Matching powers in a factorization for a four-term power-law potential in three dimensions

(a) A particle in three dimensions has H = −∇² + V with V = r²/4 − 3r + 73/(4r) + 4/r² (ħ²/2m = 1). E₀ is its lowest energy with angular momentum ℓ = 1. Choose the factorization so as to cancel as much of V as possible. Does it give E₀ exactly?
(b) As in (a), with V = r²/4 − 3r + 85/(4r) + 27/(4r²).
(c) As in (a), with V = r²/4 − 3r + 97/(4r) + 10/r².

Bounds are rounded outwards (lower ones down, upper ones up). Gaps and percentages come from the rounded numbers as printed.

(a) Writing ψ = rYf(r), with Y a spherical harmonic, makes f a radial function in 5 dimensions, with ∇²f = f″ + 4f′/r and weight r⁴.

For real W(r), integrating ‖f′ + Wf‖² by parts gives H = A†A + U, with A = d/dr + W and U = V + div W − W², where div W = W′ + 4W/r (it is enough to treat f that vanish near r = 0). As A†A ≥ 0, E₀ ≥ inf U, and a number lies under U if the difference can be written with no negative term. Take W = ar + b + k/r, and cancel the coefficients in U of
  r²: 1/4 − a² = 0, take a = 1/2
  r: −2ab − 3 = −b − 3 = 0, so b = −3
  1/r²: −k² + 3k + 4 = 0, take k = −1

With W = r/2 − 3 − 1/r,
  div W = 5/2 − 12/r − 3/r² and W² = r²/4 − 3r + 8 + 6/r + 1/r²
  U = 1/(4r) − 11/2
  r(U + 11/2) = 1/4 ≥ 0
so E₀ ≥ −11/2 = −5.5, though not with equality, as U isn't constant.

It pays to cancel less. For W = r/2 − 301/100 − 99/(100r),
  div W = 5/2 − 301/(25r) − 297/(100r²) and W² = r²/4 − 301r/100 + 80701/10000 + 29799/(5000r) + 9801/(10000r²)
  U = r/100 − 55701/10000 + 1251/(5000r) + 499/(10000r²)
  r²(U + 219/40) = r³/100 − 951r²/10000 + 1251r/5000 + 499/10000 = (1/100)r(r − 5)² + 49r²/10000 + r/5000 + 499/10000 ≥ 0
so E₀ ≥ −219/40 = −5.475.

Upper bound. The mean energy of any trial state is at least E₀. Take f = φ = r²⁵ e^(−4r), so that f′/φ = 25/r − 4. Averaging over the normalized φ², ⟨rⁿ⁺¹⟩/⟨rⁿ⟩ = (n + 55)/8, so ⟨1/r²⟩ = 32/1431, ⟨1/r⟩ = 4/27, ⟨r⟩ = 55/8 and ⟨r²⟩ = 385/8. Then
  kinetic = ⟨16 − 200/r + 625/r²⟩ = 16 − 800/27 + 20000/1431 = 496/1431
  potential = ⟨r²/4 − 3r + 73/(4r) + 4/r²⟩ = 385/32 − 165/8 + 73/27 + 128/1431 = −265621/45792
and E₀ ≤ 496/1431 − 265621/45792 < −5.4539.

So −5.4750 ≤ E₀ ≤ −5.4539, a gap of 3.5% of the height above the bottom of the well (0.607). Numerically (uncertified) E₀ ≈ −5.46302. On the same scale the lower bounds −5.5000 and −5.4750 miss it by 6.1% and 2.0%, and the upper by 1.5%.

(b) Take W = ar + b + k/r, and cancel the coefficients in U of
  r²: 1/4 − a² = 0, take a = 1/2
  r: −2ab − 3 = −b − 3 = 0, so b = −3
  1/r²: −k² + 3k + 27/4 = 0, take k = −3/2

With W = r/2 − 3 − 3/(2r),
  div W = 5/2 − 12/r − 9/(2r²) and W² = r²/4 − 3r + 15/2 + 9/r + 9/(4r²)
  U = 1/(4r) − 5
  r(U + 5) = 1/4 ≥ 0
so E₀ ≥ −5, though not with equality, as U isn't constant.

It pays to cancel less. For W = r/2 − 301/100 − 149/(100r),
  div W = 5/2 − 301/(25r) − 447/(100r²) and W² = r²/4 − 301r/100 + 75701/10000 + 44849/(5000r) + 22201/(10000r²)
  U = r/100 − 50701/10000 + 1201/(5000r) + 599/(10000r²)
  r²(U + 199/40) = r³/100 − 951r²/10000 + 1201r/5000 + 599/10000 = (1/100)r(r − 5)² + (49/10000)(r − 1)² + 11/200 ≥ 0
so E₀ ≥ −199/40 = −4.975.

Upper bound. Take f = φ = r^(51/2) e^(−4r), so that f′/φ = 51/(2r) − 4. Averaging over the normalized φ², ⟨rⁿ⁺¹⟩/⟨rⁿ⟩ = (n + 56)/8, so ⟨1/r²⟩ = 32/1485, ⟨1/r⟩ = 8/55, ⟨r⟩ = 7 and ⟨r²⟩ = 399/8. Then
  kinetic = ⟨16 − 204/r + 2601/(4r²)⟩ = 16 − 1632/55 + 2312/165 = 56/165
  potential = ⟨r²/4 − 3r + 85/(4r) + 27/(4r²)⟩ = 399/32 − 21 + 34/11 + 8/55 = −9319/1760
and E₀ ≤ 56/165 − 9319/1760 = −5233/1056 < −4.9554.

So −4.9750 ≤ E₀ ≤ −4.9554, a gap of 3.2% of the height above the bottom of the well (0.613). Numerically (uncertified) E₀ ≈ −4.96373. On the same scale the lower bounds −5.0000 and −4.9750 miss it by 5.9% and 1.8%, and the upper by 1.4%.

(c) Take W = ar + b + k/r, and cancel the coefficients in U of
  r²: 1/4 − a² = 0, take a = 1/2
  r: −2ab − 3 = −b − 3 = 0, so b = −3
  1/r²: −k² + 3k + 10 = 0, take k = −2

With W = r/2 − 3 − 2/r,
  div W = 5/2 − 12/r − 6/r² and W² = r²/4 − 3r + 7 + 12/r + 4/r²
  U = 1/(4r) − 9/2
  r(U + 9/2) = 1/4 ≥ 0
so E₀ ≥ −9/2 = −4.5, though not with equality, as U isn't constant.

It pays to cancel less. For W = r/2 − 301/100 − 199/(100r),
  div W = 5/2 − 301/(25r) − 597/(100r²) and W² = r²/4 − 301r/100 + 70701/10000 + 59899/(5000r) + 39601/(10000r²)
  U = r/100 − 45701/10000 + 1151/(5000r) + 699/(10000r²)
  r²(U + 112/25) = r³/100 − 901r²/10000 + 1151r/5000 + 699/10000 = (1/100)r(r − 5)² + (99/10000)(r − 1)² + 3/50 ≥ 0
so E₀ ≥ −112/25 = −4.48.

Upper bound. Take f = φ = r²⁶ e^(−4r), so that f′/φ = 26/r − 4. Averaging over the normalized φ², ⟨rⁿ⁺¹⟩/⟨rⁿ⟩ = (n + 57)/8, so ⟨1/r²⟩ = 8/385, ⟨1/r⟩ = 1/7, ⟨r⟩ = 57/8 and ⟨r²⟩ = 1653/32. Then
  kinetic = ⟨16 − 208/r + 676/r²⟩ = 16 − 208/7 + 5408/385 = 128/385
  potential = ⟨r²/4 − 3r + 97/(4r) + 10/r²⟩ = 1653/128 − 171/8 + 97/28 + 16/77 = −47199/9856
and E₀ ≤ 128/385 − 47199/9856 = −31373/7040 < −4.4563.

So −4.4800 ≤ E₀ ≤ −4.4563, a gap of 3.8% of the height above the bottom of the well (0.619). Numerically (uncertified) E₀ ≈ −4.46439. On the same scale the lower bounds −4.5000 and −4.4800 miss it by 5.8% and 2.5%, and the upper by 1.3%.